CO¹³⁺ at a bond length of 0.3: a two-sided bound from Temple's inequality, and the terms that raise the lower bound

An electron moves around two fixed nuclei on the z axis: A, of charge 8, at z = −0.15, and B, of charge 6, at z = 0.15. Its distances are a from A and b from B. E is the ground-state energy. In atomic units, without the constant Coulomb energy between A and B,
  H = −∇²/2 + V, with V = −8/a − 6/b.
The task is to bound E from both sides, without a basis set. Proved bounds are rounded outwards at each step, starting from unrounded values. The window and the final percentages come from the printed energies, and a number after “at most” is rounded up.

The configurations are |a − b| ≤ 0.3 ≤ a + b. Let c = (a² + b² − 0.09)/(2ab), the cosine of the angle between the directions to A and B. The lowest state is unique and has no nodes, so it is a function of a and b. With Δ = ∇²,
  |∇a|² = 1, |∇b|² = 1, ∇a·∇b = c, Δa = 2/a, Δb = 2/b.

Let E₁ be the next level among states of this form, or the start of their continuum if there is none. On these states (H − E)(H − E₁) ≥ 0, as no level lies between. For a trial state with mean ⟨H⟩ < E₁ and variance σ² = ⟨H²⟩ − ⟨H⟩², that gives
  ⟨H⟩ − σ²/(E₁ − ⟨H⟩) ≤ E ≤ ⟨H⟩ (Temple's inequality).
E₁ may be replaced by a proved lower bound that is still above ⟨H⟩, but not by a variational estimate, which is too high. So first bound E₁ from below.

Give the nuclei shares κ₁ and κ₂ of the kinetic energy, with κ₁ + κ₂ = 1. The two parts are hydrogen-like, with levels −32/(κ₁n²) and −18/(κ₂n²) for n ≥ 1. At the best split, these add up to −(8/n₁ + 6/n₂)²/2. By Weyl's inequality, n₁ = n₂ = 1 bounds the lowest level, and n₁ = 2, n₂ = 1 the second. This proves E₁ ≥ −50.

That argument ignores how much the two nuclei's lowest orbitals overlap. The Birman–Schwinger principle uses it. Let T = (k² − ∇²)/2. The eigenvalues of T⁻¹(1/a) are 1/(kn) for n ≥ 1, and the largest belongs to the Sturmian exp(−ka). So in the inner product ⟨f|T|g⟩,
  kT⁻¹(8/a + 6/b) ≤ 7 + (8Π₁ + 6Π₂)/2,
where Π₁ and Π₂ project on the two nuclei's Sturmians. Their overlap is O = (1 + w) exp(−w), with w = 0.3k, so the second largest eigenvalue of 8Π₁ + 6Π₂ is Λ = 7 − √(1 + 48O²). At most one level lies below −k²/2 if 7 + Λ/2 ≤ k. Iterate, working from unrounded values and rounding k up:
  k | O | Λ | 7 + Λ/2
  10 | 0.1991 | 5.2960 | 9.6480
  9.65 | 0.2154 | 5.2037 | 9.6018
  9.61 | 0.2173 | 5.1925 | 9.5963
  9.6 | 0.2178 | 5.1897 | 9.5949
The condition holds at k = 9.6, which proves E₁ ≥ −46.1.

The better of these is E₁ ≥ −46.1. Now take ψ = P exp(−S). For any function g,
  H(g exp(−S)) = (Wg + ∇S·∇g − Δg/2) exp(−S), with W = V + ΔS/2 − |∇S|²/2.
The variance is the mean square of Hψ/ψ − ⟨H⟩, the deviation of the local energy. Each round shows how much of it lies in a few regions, but chooses its term by scanning a fixed list of 19 terms for P and 3 for S, with S limited to three terms in all. A constant in a denominator is tried at two values, and the better is used. Terms are ranked by the lower bound that they give. The best term, one of the next four, the one with the lowest ⟨H⟩ and a few drawn at random are shortlisted and optimized more thoroughly, and the best of them is kept. A large variational calculation, which is no part of the proof, is done first to set the regions and the constants, to measure gains and to judge when to stop.
The tables below are only computed. Those of the shortlists use unrounded values, and leave out near-ties with the best. For each state that is kept, P is optimized again after S is rounded, and ⟨H⟩ and σ² are enclosed by quadrature with rigorous error bounds.

Start with S = 8a + 1.2b and P = 1. The local energy is
  W = −4.8/b − 32.72 − 9.6c,
so its mean and variance follow from those of its terms, which are shown rounded:
  term | mean | covariances with the terms so far
  1/b | 3.5865 | 4.126
  c | 0.29832 | −0.546, 0.2747
Then ⟨H⟩ ≈ −52.799 and σ² ≤ 70.1. Temple's correction is at most 70.1/6.69 ≤ 10.5, which proves −63.3 ≤ E ≤ −52.79.

Round 1. Of four regions, which may overlap, those with the most variance are:
  region | probability | share of σ² | mean deviation there
  a < 0.06 | 8% | 3% | 3.4
  b < 0.12 | 2% | 80% | −37
  c < −0.6 | 8% | 22% | 1
With S = αa + βb, some shortlisted terms for P have these values of ∇S·∇g − Δg/2:
  g = a(a − b)²: 2a²/b − 9a − b²/a + 6b + 4ac − 2bc + 3αa² − 4αab + αb² − 2βa² + 2βab − 2αa²c + 2αabc + 3βa²c − 4βabc + βb²c
  g = 1/(0.2 + b)³: 3/(b(0.2 + b)⁴) − 3β/(0.2 + b)⁴ − 3αc/(0.2 + b)⁴ − 6/(0.2 + b)⁵
  g = (a − b)²: −2(a − b)/a + 2(a − b)/b + 2(c − 1) + 2α(1 − c)(a − b) + 2β(a − b)(c − 1)
With all the parameters optimized again for each shortlisted term:
  term | its coefficient | ⟨H⟩ | σ² | lower bound
  a(a − b)² in P | 4.5 | −52.909 | 66.6 | −62.68
  1/(0.2 + b)³ in P | 0.0060 | −53.073 | 39.6 | −58.75
  (a − b)² in P | 5.1 | −54.229 | 4.73 | −54.81
  (a − b)²/(a + b) in P | 1.3 | −54.001 | 23.9 | −57.03
Keep (a − b)² in P. Rounded, S = 5.9a + 3.5b and P = 1 + 5.1(a − b)².
Then ⟨H⟩ ≈ −54.2273 and σ² ≤ 4.78. Temple's correction is at most 4.78/8.12 ≤ 0.589, which proves −54.817 ≤ E ≤ −54.227.

Round 2. Of four regions, which may overlap, those with the most variance are:
  region | probability | share of σ² | mean deviation there
  b < 0.12 | 9% | 60% | 2.3
  a > 0.4 | 6% | 7% | 1.8
  c < −0.6 | 9% | 24% | 1.2
With S = αa + βb, some shortlisted terms for P have these values of ∇S·∇g − Δg/2:
  g = b: −1/b + β + αc
  g = b(a − b)²: −a²/b + 6a + 2b²/a − 9b − 2ac + 4bc + 2αab − 2αb² + βa² − 4βab + 3βb² + αa²c − 4αabc + 3αb²c + 2βabc − 2βb²c
  g = a²: −3 + 2αa + 2βac
  g = (a + b)³: −3(a + b)²/a − 3(a + b)²/b − 6(1 + c)(a + b) + 3α(1 + c)(a + b)² + 3β(1 + c)(a + b)²
  g = (a + b)²: −2(a + b)/a − 2(a + b)/b − 2(1 + c) + 2α(1 + c)(a + b) + 2β(1 + c)(a + b)
With all the parameters optimized again for each shortlisted term:
  term | its coefficient | ⟨H⟩ | σ² | lower bound
  b in P | 1.0 | −54.250 | 2.94 | −54.61
  b(a − b)² in P | −3.5 | −54.247 | 3.38 | −54.66
  a² in P | −0.76 | −54.255 | 3.65 | −54.70
  (a + b)³ in P | −0.12 | −54.239 | 4.25 | −54.76
  (a + b)² in P | −0.17 | −54.240 | 4.26 | −54.76
Keep b in P, although a² in P gives a lower ⟨H⟩. Rounded, S = 6a + 4b and P = 1 + 6(a − b)² + 0.9b.
Then ⟨H⟩ ≈ −54.2484 and σ² ≤ 3.00. Temple's correction is at most 3.00/8.14 ≤ 0.369, which proves −54.618 ≤ E ≤ −54.248.

Round 3. Of four regions, which may overlap, those with the most variance are:
  region | probability | share of σ² | mean deviation there
  a < 0.06 | 6% | 17% | 0.4
  b < 0.12 | 8% | 34% | 0.9
  c < −0.6 | 9% | 22% | 0.3
With S = αa + βb, some shortlisted terms for P have these values of ∇S·∇g − Δg/2:
  g = (a − b)⁴: −4(a − b)³/a + 4(a − b)³/b + 12(a − b)²(c − 1) + 4α(1 − c)(a − b)³ + 4β(a − b)³(c − 1)
  g = ab: −a/b − b/a − c + αb + βa + αac + βbc
  g = 1/(0.5 + a): 1/(a(0.5 + a)²) − α/(0.5 + a)² − βc/(0.5 + a)² − 1/(0.5 + a)³
With all the parameters optimized again for each shortlisted term:
  term | its coefficient | ⟨H⟩ | σ² | lower bound
  (a − b)⁴ in P | 6.7 | −54.2447 | 1.60 | −54.442
  (a − b)/(a + b) in P | 0.070 | −54.2584 | 2.58 | −54.574
  ab in P | −1.5 | −54.2661 | 2.08 | −54.521
  (a − b)² in S | −1.3 | −54.2392 | 1.55 | −54.429
  1/(0.5 + a) in P | −0.15 | −54.2587 | 2.53 | −54.569
Keep (a − b)² in S, although ab in P gives a lower ⟨H⟩. Rounded, S = 5.92a + 4.5b − 1.3(a − b)² and P = 1 + 4.4(a − b)² + 1.6b.
Then ⟨H⟩ ≈ −54.2391 and σ² ≤ 1.58. Temple's correction is at most 1.58/8.13 ≤ 0.195, which proves −54.435 ≤ E ≤ −54.239.

Round 4. Of four regions, which may overlap, those with the most variance are:
  region | probability | share of σ² | mean deviation there
  a < 0.06 | 6% | 20% | −0.2
  a > 0.4 | 6% | 15% | 1.7
  c < −0.6 | 9% | 8% | 0.3
With S = αa + βb + γ(a − b)², some shortlisted terms for P have these values of ∇S·∇g − Δg/2:
  g = ab: −a/b − b/a − c + αb + βa + 2γa(a − b)(c − 1) + 2γb(1 − c)(a − b) + αac + βbc
  g = a²: −3 + 2αa + 4γa(1 − c)(a − b) + 2βac
  g = (a − b)⁴: −4(a − b)³/a + 4(a − b)³/b + 12(a − b)²(c − 1) + 4α(1 − c)(a − b)³ + 4β(a − b)³(c − 1) + 16γ(1 − c)(a − b)⁴
  g = 1/(0.1 + a): 1/(a(0.1 + a)²) − α/(0.1 + a)² + 2γ(a − b)(c − 1)/(0.1 + a)² − βc/(0.1 + a)² − 1/(0.1 + a)³
  g = 1/(a + b): 1/(a(a + b)²) + 1/(b(a + b)²) − α(1 + c)/(a + b)² − β(1 + c)/(a + b)² − 2(1 + c)/(a + b)³
With all the parameters optimized again for each shortlisted term:
  term | its coefficient | ⟨H⟩ | σ² | lower bound
  ab in P | −1.9 | −54.2618 | 0.518 | −54.325
  a² in P | −1.4 | −54.2672 | 0.360 | −54.311
  (a − b)⁴ in P | no gain (meaning under about 1% of what is left to gain)
  1/(0.1 + a) in P | −0.0091 | −54.2621 | 0.541 | −54.328
  1/(a + b) in P | −0.017 | −54.2540 | 0.961 | −54.372
Keep a² in P. Rounded, S = 5.77a + 4.4b − 1.5(a − b)² and P = 1 + 4.3(a − b)² + 1.65b − 1.35a².
Then ⟨H⟩ ≈ −54.26682 and σ² ≤ 0.374. Temple's correction is at most 0.374/8.16 ≤ 0.0459, which proves −54.3128 ≤ E ≤ −54.2668.

Round 5. Of four regions, which may overlap, those with the most variance are:
  region | probability | share of σ² | mean deviation there
  a < 0.06 | 6% | 11% | −0.40
  b < 0.12 | 8% | 25% | −0.5
  a > 0.4 | 5% | 22% | −0.8
With S = αa + βb + γ(a − b)², some shortlisted terms for P have these values of ∇S·∇g − Δg/2:
  g = (a + b)²: −2(a + b)/a − 2(a + b)/b − 2(1 + c) + 2α(1 + c)(a + b) + 2β(1 + c)(a + b)
  g = (a + b)³: −3(a + b)²/a − 3(a + b)²/b − 6(1 + c)(a + b) + 3α(1 + c)(a + b)² + 3β(1 + c)(a + b)²
With all the parameters optimized again for each shortlisted term:
  term | its coefficient | ⟨H⟩ | σ² | lower bound
  (a + b)² in P | −0.23 | −54.26926 | 0.279 | −54.3034
  (a + b)³ in P | −0.037 | −54.26784 | 0.349 | −54.3105
  ab in P | −0.91 | −54.26926 | 0.279 | −54.3034
  (a − b)²/(a + b) in P | −0.23 | −54.27166 | 0.0633 | −54.2794
  a(a − b)² in P | 2.1 | −54.26923 | 0.181 | −54.2913
Keep (a − b)²/(a + b) in P. Rounded, S = 5.83a + 4.53b − 1.5(a − b)² and P = 1 + 5.2(a − b)² + 1.76b − 1.14a² − 0.23(a − b)²/(a + b).
Then ⟨H⟩ ≈ −54.271617 and σ² ≤ 0.0654. Temple's correction is at most 0.0654/8.17 ≤ 0.00801, which proves −54.27963 ≤ E ≤ −54.27161.
Only five rounds were planned, so stop here.

The window is 0.0080 wide, at most 1.5×10⁻⁴ of the binding energy below the continuum at 0. The large variational calculation gives E ≈ −54.27250 and E₁ ≤ −32.1 (computed). So 89% of the window lies below E, and a better bound on E₁ could cut Temple's correction by at most 64%.